Staging in an intercalation compound, with V₁, V₂, V₃, V₄, W and μ

Each gallery of an infinite layered host is empty or full, n = 0 or 1. The energy is the sum over i of w = V₁nᵢ₋₁nᵢ + V₂nᵢ₋₂nᵢ + V₃nᵢ₋₃nᵢ + V₄nᵢ₋₄nᵢ + Wnᵢ₋₂nᵢ₋₁nᵢ − μnᵢ. Bound the least energy per gallery, E₀, over all sequences, for (V₁, V₂, V₃, V₄, W, μ) = (4, 2, 2, 5, 3, 14), (−1, 2, 1, 2, −1, 4) and (−5, 3, 1, 2, 2, 7).

A sequence is a walk v → v′ on 16 states, the last four symbols, and w(x) is the cost of appending x. For any function u, u(v′) − u(v) telescopes, so E₀ ≥ min [w + u(v′) − u(v)] over all steps. Any cycle's mean cost is an upper bound, and the best u reaches the minimum mean cycle.

For (4, 2, 2, 5, 3, 14), no step is cheaper than appending 1 to 0000, so E₀ ≥ −14.

v | w(0) | w(1)
0000 | 0 | −14
0001 | 0 | −10
0010 | 0 | −12
0011 | 0 | −5
0100 | 0 | −12
0101 | 0 | −8
0110 | 0 | −10
0111 | 0 | −3
1000 | 0 | −9
1001 | 0 | −5
1010 | 0 | −7
1011 | 0 | 0
1100 | 0 | −7
1101 | 0 | −3
1110 | 0 | −5
1111 | 0 | 2

Write the state as abde. A linear program finds the best polynomial u of each degree.
Karp's algorithm finds the cycle (00101101), which gives E₀ ≤ −21/4. Gaps are relative to the full range of the energy per gallery, from the minimum to the maximum mean cycle, 29/4.
Degree 1, 4 coefficients: u = b + 3d + 7e gives E₀ ≥ −7, a gap of 24%.
Degree 2, 10 coefficients: u = (17a + 17b + 23d + 35e − 2ad − 8ae − 2be − 4de)/4 gives E₀ ≥ −21/4. Then no excess Δ = w + u(v′) − u(v) + 21/4 is negative:

v | u | Δ(0) | Δ(1)
0000 | 0 | 21/4 | 0
0001 | 35/4 | 9/4 | 0
0010 | 23/4 | 15/4 | 0
0011 | 27/2 | 7/4 | 4
0100 | 17/4 | 21/4 | 0
0101 | 25/2 | 9/4 | 0
0110 | 10 | 15/4 | 0
0111 | 69/4 | 7/4 | 4
1000 | 17/4 | 1 | 3/4
1001 | 11 | 0 | 11/4
1010 | 19/2 | 0 | 5/4
1011 | 61/4 | 0 | 29/4
1100 | 17/2 | 1 | 3/4
1101 | 59/4 | 0 | 11/4
1110 | 55/4 | 0 | 5/4
1111 | 19 | 0 | 29/4

Δ vanishes along 1101 → 1010 → 0100 → 1001 → 0010 → 0101 → 1011 → 0110 → 1101, which repeats (00101101), with spacings 3, 2, 1 and 2, so E₀ = (V₁ + 2V₂ + 3V₃ − 4μ)/8 = −21/4. No other cycle ties. A cheapest fault, …(00101101) 01101 (00101101)…, pays 5/4 on 1010 → 0101. Now vary μ alone. As E₀ is concave, certificates at the crossings and limits (not shown) prove the whole table.

a ground state | E₀ | range
(0) | 0 | μ ≤ 0
(00001) | −μ/5 | 0 ≤ μ ≤ 10/3
(0000101) | (2 − 2μ)/7 | 10/3 ≤ μ ≤ 9/2
(00101) | (4 − 2μ)/5 | 9/2 ≤ μ ≤ 19/2
(00101101) | (7 − 2μ)/4 | 19/2 ≤ μ ≤ 33/2
(01011) | (17 − 3μ)/5 | 33/2 ≤ μ ≤ 24
(011) | (15 − 2μ)/3 | 24 ≤ μ ≤ 30
(01111) | (45 − 4μ)/5 | 30 ≤ μ ≤ 35
(1) | 16 − μ | μ ≥ 35

For (−1, 2, 1, 2, −1, 4), no step is cheaper than appending 1 to 0001, so E₀ ≥ −1 − 4 = −5.

v | w(0) | w(1)
0000 | 0 | −4
0001 | 0 | −5
0010 | 0 | −2
0011 | 0 | −4
0100 | 0 | −3
0101 | 0 | −4
0110 | 0 | −1
0111 | 0 | −3
1000 | 0 | −2
1001 | 0 | −3
1010 | 0 | 0
1011 | 0 | −2
1100 | 0 | −1
1101 | 0 | −2
1110 | 0 | 1
1111 | 0 | −1

Karp's algorithm finds the cycle (0001111), which gives E₀ ≤ −2. Gaps are relative to the full range, 2.
Degree 1, 4 coefficients: u = (a + 3b + 5d + 3e)/2 gives E₀ ≥ −5/2, a gap of 25%.
Degree 2, 10 coefficients: u = 2a + 2b + 3d + 2e − ad gives E₀ ≥ −2. Then no excess Δ = w + u(v′) − u(v) + 2 is negative:

v | u | Δ(0) | Δ(1)
0000 | 0 | 2 | 0
0001 | 2 | 3 | 0
0010 | 3 | 1 | 1
0011 | 5 | 2 | 0
0100 | 2 | 2 | 1
0101 | 4 | 2 | 0
0110 | 5 | 1 | 2
0111 | 7 | 1 | 0
1000 | 2 | 0 | 0
1001 | 4 | 1 | 0
1010 | 4 | 0 | 2
1011 | 6 | 1 | 1
1100 | 4 | 0 | 1
1101 | 6 | 0 | 0
1110 | 6 | 0 | 3
1111 | 8 | 0 | 1

Δ vanishes along 1111 → 1110 → 1100 → 1000 → 0001 → 0011 → 0111 → 1111, which repeats (0001111), with spacings 4, 1, 1 and 1, so E₀ = (3V₁ + 2V₂ + V₃ + V₄ + 2W − 4μ)/7 = −2. Other cycles, such as (00001111), have no excess either. In all, 9 steps on 8 states lie on such cycles. The largest eigenvalue of their adjacency matrix is the root 1.0970 of x⁸ − x − 1, whose logarithm, 0.093, is the residual entropy per gallery. Now vary μ alone.

a ground state | E₀ | range
(0) | 0 | μ ≤ −1/2
(000011) | (−1 − 2μ)/6 | −1/2 ≤ μ ≤ 1/4
(0000111) | (−1 − 3μ)/7 | 1/4 ≤ μ ≤ 2
(00001111) | −μ/2 | 2 ≤ μ ≤ 4
(0001111) | (2 − 4μ)/7 | 4 ≤ μ ≤ 23/4
(001111) | (5 − 4μ)/6 | 23/4 ≤ μ ≤ 13/2
(1) | 3 − μ | μ ≥ 13/2

For (−5, 3, 1, 2, 2, 7), no step is cheaper than appending 1 to 0001, so E₀ ≥ −5 − 7 = −12.

v | w(0) | w(1)
0000 | 0 | −7
0001 | 0 | −12
0010 | 0 | −4
0011 | 0 | −7
0100 | 0 | −6
0101 | 0 | −11
0110 | 0 | −3
0111 | 0 | −6
1000 | 0 | −5
1001 | 0 | −10
1010 | 0 | −2
1011 | 0 | −5
1100 | 0 | −4
1101 | 0 | −9
1110 | 0 | −1
1111 | 0 | −4

Karp's algorithm finds the cycle (001111), which gives E₀ ≤ −9/2. Gaps are relative to the full range, 9/2.
Degree 1, 4 coefficients: u = b + 6d + 3e gives E₀ ≥ −6, a gap of 33%.
Degree 2, 10 coefficients: u = (4a + 6b + 10d + 5e − ad − be + 5de)/2 gives E₀ ≥ −9/2. Then no excess Δ = w + u(v′) − u(v) + 9/2 is negative:

v | u | Δ(0) | Δ(1)
0000 | 0 | 9/2 | 0
0001 | 5/2 | 7 | 0
0010 | 5 | 5/2 | 1/2
0011 | 10 | 5/2 | 0
0100 | 3 | 7/2 | 0
0101 | 5 | 6 | 0
0110 | 8 | 3/2 | 1/2
0111 | 25/2 | 3/2 | 0
1000 | 2 | 5/2 | 0
1001 | 9/2 | 5 | 0
1010 | 13/2 | 1 | 1
1011 | 23/2 | 1 | 1/2
1100 | 5 | 3/2 | 0
1101 | 7 | 4 | 0
1110 | 19/2 | 0 | 1
1111 | 14 | 0 | 1/2

Δ vanishes along 1111 → 1110 → 1100 → 1001 → 0011 → 0111 → 1111, which repeats (001111), with spacings 3, 1, 1 and 1, so E₀ = (3V₁ + 2V₂ + 2V₃ + 2V₄ + 2W − 4μ)/6 = −9/2. No other cycle ties. A cheapest fault, …(001111) 1 (001111)…, pays 1/2 on 1111 → 1111. Now vary μ alone.

a ground state | E₀ | range
(0) | 0 | μ ≤ −5/2
(000011) | (−5 − 2μ)/6 | −5/2 ≤ μ ≤ 5/4
(0000111) | (−5 − 3μ)/7 | 5/4 ≤ μ ≤ 3
(0001111) | (−2 − 4μ)/7 | 3 ≤ μ ≤ 19/4
(001111) | (1 − 4μ)/6 | 19/4 ≤ μ ≤ 17/2
(1) | 3 − μ | μ ≥ 17/2